Order of two Bloch levels at M in a hexagonal lattice with space group P31c

A particle in the infinite continuum has H = −∇² + V, with

V = −0.5 C₁ + 0.3 C₂ − 0.2 C₃
C₁ = [sin x − sin y − sin(x − y)] sin z
C₂ = sin(2x − y) − sin(x − 2y) − sin(x + y)
C₃ = [cos x + cos y + cos(x − y)] sin 2z

The coordinates are the phases bᵢ·r of the cell's reciprocal basis, so ∇² = ∂x² + ∂x∂y + ∂y² + 1.5∂z², with energies in units of ħ²b₁²/2m. Reciprocal vectors G = (h, j, l) have integer entries, and |G|² = h² + hj + j² + 1.5l².

At Bloch vector k = (1/2, 0, 0), sector A is odd under (x, y, z) → (−x, −x + y, z + π). Sector B is even under (−x, −x + y, z + π). Bound their lowest levels, E_A and E_B, and Δ = E_B − E_A.

Bounds are rounded outwards (lower ones down, upper ones up), and each term in a sum's upper bound is rounded up. Percentages, and bounds on Δ for this V, come from the printed numbers.

Term by term V ≥ −(0.5×3 + 0.3×3 + 0.2×3) = −3, and subdividing the cell proves V ≥ v = −1.42.

Sector A has symmetrized waves of kinetic energy 0.25, 1.75, 1.75, …, of which 14 are needed.

function | kinetic energy t | mean square
f₁ = sin(x/2) | 0.25 | 1/2
f₂ = cos(3x/2 − y) − cos(x/2 + y) | 1.75 | 1
f₃ = cos(x/2) sin z | 1.75 | 1/4
f₄ = sin(x/2 − y + z) | 2.25 | 1/2
f₅ = sin(x/2 − y − z) | 2.25 | 1/2
f₆ = sin(3x/2 − y + z) − sin(x/2 + y − z) | 3.25 | 1
f₇ = sin(3x/2 − y − z) − sin(x/2 + y + z) | 3.25 | 1
f₈ = cos(3x/2 − 2y) − cos(x/2 − 2y) | 3.25 | 1
f₉ = cos(3x/2) sin z | 3.75 | 1/4
f₁₀ = cos(5x/2 − y) − cos(3x/2 + y) | 4.75 | 1
f₁₁ = sin(x/2) sin 2z | 6.25 | 1/4
f₁₂ = cos(3x/2 − y + 2z) − cos(x/2 + y − 2z) | 7.75 | 1
f₁₃ = cos(3x/2 − y − 2z) − cos(x/2 + y + 2z) | 7.75 | 1
f₁₄ = sin(3x/2) sin 2z | 8.25 | 1/4

C₁f₁ = (1/2) f₃ − (1/2) f₄ + (1/2) f₅ + (1/4) f₆ − (1/4) f₇ − (1/2) f₉
C₂f₁ = (1/2) f₂ + (1/2) f₈ − (1/2) f₁₀
C₃f₁ = −(1/2) f₁₁ − (1/4) f₁₂ + (1/4) f₁₃ + (1/2) f₁₄
Vf₁ = 0.15 f₂ − 0.25 f₃ + 0.25 f₄ − 0.25 f₅ − 0.125 f₆ + 0.125 f₇ + 0.15 f₈ + 0.25 f₉ − 0.15 f₁₀ + 0.1 f₁₁ + 0.05 f₁₂ − 0.05 f₁₃ − 0.1 f₁₄

So f₁ has energy θ = 0.25, and squared couplings (after normalization) w₂ = 0.15²×2 = 0.045, w₃ = 0.25²/2 = 0.03125, w₄ = 0.25² = 0.0625, w₅ = 0.25² = 0.0625, w₆ = 0.125²×2 = 0.03125, w₇ = 0.125²×2 = 0.03125, w₈ = 0.15²×2 = 0.045, w₉ = 0.25²/2 = 0.03125, w₁₀ = 0.15²×2 = 0.045, w₁₁ = 0.1²/2 = 0.005, w₁₂ = 0.05²×2 = 0.005, w₁₃ = 0.05²×2 = 0.005 and w₁₄ = 0.1²/2 = 0.005. W = V − v is nonnegative with mean 1.42 in f₁, so Cauchy–Schwarz gives W ≥ |Wf₁⟩⟨Wf₁|/⟨f₁, Wf₁⟩ (Aronszajn). This rank-one term lifts the lowest level of −∇² + v from −1.17 to at least E, for any E between that and the next level, 0.33, at which Σ w/(t + v − E) ≤ 1.42²/(E + 1.17) − 1.42. At E = −0.08 the left side is 0.07625/0.41 + 0.125/0.91 + 0.1075/1.91 + 0.03125/2.41 + 0.045/3.41 + 0.005/4.91 + 0.01/6.41 + 0.005/6.91 ≤ 0.186 + 0.138 + 0.057 + 0.013 + 0.014 + 0.002 + 0.002 + 0.001 = 0.413 and the right is at least 0.429, so E_A ≥ −0.08. V averages 0 in f₄, so f₁ + u f₄ has energy (0.25 + 0.5 u + 2.25 u²)/(1 + u²), and u = −0.12 gives E_A ≤ 0.22.

Sector B starts at t = 0.25, 0.75, 0.75, …, of which 14 are needed.

function | t | mean square
g₁ = cos(x/2) | 0.25 | 1/2
g₂ = sin(3x/2 − y) − sin(x/2 + y) | 1.75 | 1
g₃ = sin(x/2) sin z | 1.75 | 1/4
g₄ = cos(3x/2 − y + z) − cos(x/2 + y − z) | 3.25 | 1
g₅ = cos(3x/2 − y − z) − cos(x/2 + y + z) | 3.25 | 1
g₆ = sin(3x/2 − 2y) + sin(x/2 − 2y) | 3.25 | 1
g₇ = sin(3x/2) sin z | 3.75 | 1/4
g₈ = sin(5x/2 − y) − sin(3x/2 + y) | 4.75 | 1
g₉ = cos(x/2) sin 2z | 6.25 | 1/4
g₁₀ = sin(x/2 − y + 2z) | 6.75 | 1/2
g₁₁ = sin(x/2 − y − 2z) | 6.75 | 1/2
g₁₂ = sin(3x/2 − y + 2z) − sin(x/2 + y − 2z) | 7.75 | 1
g₁₃ = sin(3x/2 − y − 2z) − sin(x/2 + y + 2z) | 7.75 | 1
g₁₄ = cos(3x/2) sin 2z | 8.25 | 1/4

C₁g₁ = (1/2) g₃ + (1/4) g₄ − (1/4) g₅ + (1/2) g₇
C₂g₁ = (1/2) g₂ − (1/2) g₆ + (1/2) g₈
C₃g₁ = (1/2) g₉ + (1/2) g₁₀ − (1/2) g₁₁ + (1/4) g₁₂ − (1/4) g₁₃ + (1/2) g₁₄
Vg₁ = 0.15 g₂ − 0.25 g₃ − 0.125 g₄ + 0.125 g₅ − 0.15 g₆ − 0.25 g₇ + 0.15 g₈ − 0.1 g₉ − 0.1 g₁₀ + 0.1 g₁₁ − 0.05 g₁₂ + 0.05 g₁₃ − 0.1 g₁₄

Here θ = 0.25, and w₂ = 0.15²×2 = 0.045, w₃ = 0.25²/2 = 0.03125, w₄ = 0.125²×2 = 0.03125, w₅ = 0.125²×2 = 0.03125, w₆ = 0.15²×2 = 0.045, w₇ = 0.25²/2 = 0.03125, w₈ = 0.15²×2 = 0.045, w₉ = 0.1²/2 = 0.005, w₁₀ = 0.1² = 0.01, w₁₁ = 0.1² = 0.01, w₁₂ = 0.05²×2 = 0.005, w₁₃ = 0.05²×2 = 0.005 and w₁₄ = 0.1²/2 = 0.005. Now W has mean 1.42, and E = −0.68 lies between −1.17 and −0.67. The sum is 0.07625/1.01 + 0.1075/2.51 + 0.03125/3.01 + 0.045/4.01 + 0.005/5.51 + 0.02/6.01 + 0.01/7.01 + 0.005/7.51 ≤ 0.076 + 0.043 + 0.011 + 0.012 + 0.001 + 0.004 + 0.002 + 0.001 = 0.150, against 1.42²/0.49 − 1.42 ≥ 2.695, so E_B ≥ −0.68. V averages 0 in g₂, so g₁ + u g₂ has energy (0.25 + 0.6 u + 3.5 u²)/(1 + 2 u²), and u = −0.098 gives E_B ≤ 0.23.

So far −0.9 ≤ Δ ≤ 0.31, which leaves the order open. Now let P project on a sector's n functions of least kinetic energy, listed above or not. Ritz's upper bound ignores the rest. Schur's lower bound keeps the couplings to them, but lowers V to −1.42 among them. Aronszajn's lowers W = V + 1.42 ≥ 0 to WP(PWP)⁻¹PW, and also bounds the second level, which Temple's inequality needs.

sector | n | Ritz (upper) | Schur | Aronszajn | Temple | (upper − best lower)/splitting | time
A | 1 | 0.25 | −0.13 | −0.08 | −4.82 | 685% | 4 ms
A | 5 | 0.21 | −0.04 | 0.00 | −0.35 | 436% | 5 ms
A | 16 | 0.110 | 0.075 | 0.077 | 0.017 | 69% | 6 ms
A | 37 | 0.0890 | 0.0852 | 0.0853 | 0.0684 | 7.7% | 12 ms
A | 90 | 0.085949 | 0.085848 | 0.085851 | 0.084872 | 0.20% | 41 ms
A | 176 | 0.08585905 | 0.08585812 | 0.08585813 | 0.08584209 | 0.0019% | 0.2 s
B | 1 | 0.25 | −0.68 | −0.68 | no bound | 1931% | 6 ms
B | 3 | 0.25 | −0.10 | −0.03 | no bound | 581% | 9 ms
B | 7 | 0.198 | 0.093 | 0.102 | −0.881 | 199% | 7 ms
B | 16 | 0.151 | 0.128 | 0.128 | −0.140 | 48% | 11 ms
B | 41 | 0.1362 | 0.1335 | 0.1336 | 0.0834 | 5.4% | 26 ms
B | 94 | 0.134076 | 0.134012 | 0.134013 | 0.131596 | 0.13% | 37 ms
B | 178 | 0.1340200 | 0.1340182 | 0.1340182 | 0.1339083 | 0.0037% | 0.1 s

Hence 0.04815915 ≤ Δ ≤ 0.04816187, and A is lower. Among all the levels at this k (uncertified), E_A is band 1 and E_B is band 2.

First-order perturbation theory gives Δ = 0, missing the splitting. Second order gives 0.25 − 0.07625/1.5 − 0.125/2 − 0.1075/3 − 0.03125/3.5 − 0.045/4.5 − 0.005/6 − 0.01/7.5 − 0.005/8 ≈ 0.07911 for A, which is provably too low, by about 14% of |Δ|. For B it gives 0.25 − 0.07625/1.5 − 0.1075/3 − 0.03125/3.5 − 0.045/4.5 − 0.005/6 − 0.02/6.5 − 0.01/7.5 − 0.005/8 ≈ 0.13854, which is provably too high, by about 9.4% of |Δ|.

With λV in place of V, the two unrounded second-order sums predict Δ ≈ 0.05942 λ².

λ | predicted | certified Δ
−1 | 0.0594 | [0.0481, 0.0482]
0.25 | 0.00371 | [0.00366, 0.00367]
0.5 | 0.0149 | [0.0141, 0.0142]
1 | 0.0594 | [0.0481, 0.0482]
2 | 0.238 | [0.0963, 0.0965]
4 | 0.951 | [0.0568, 0.0594]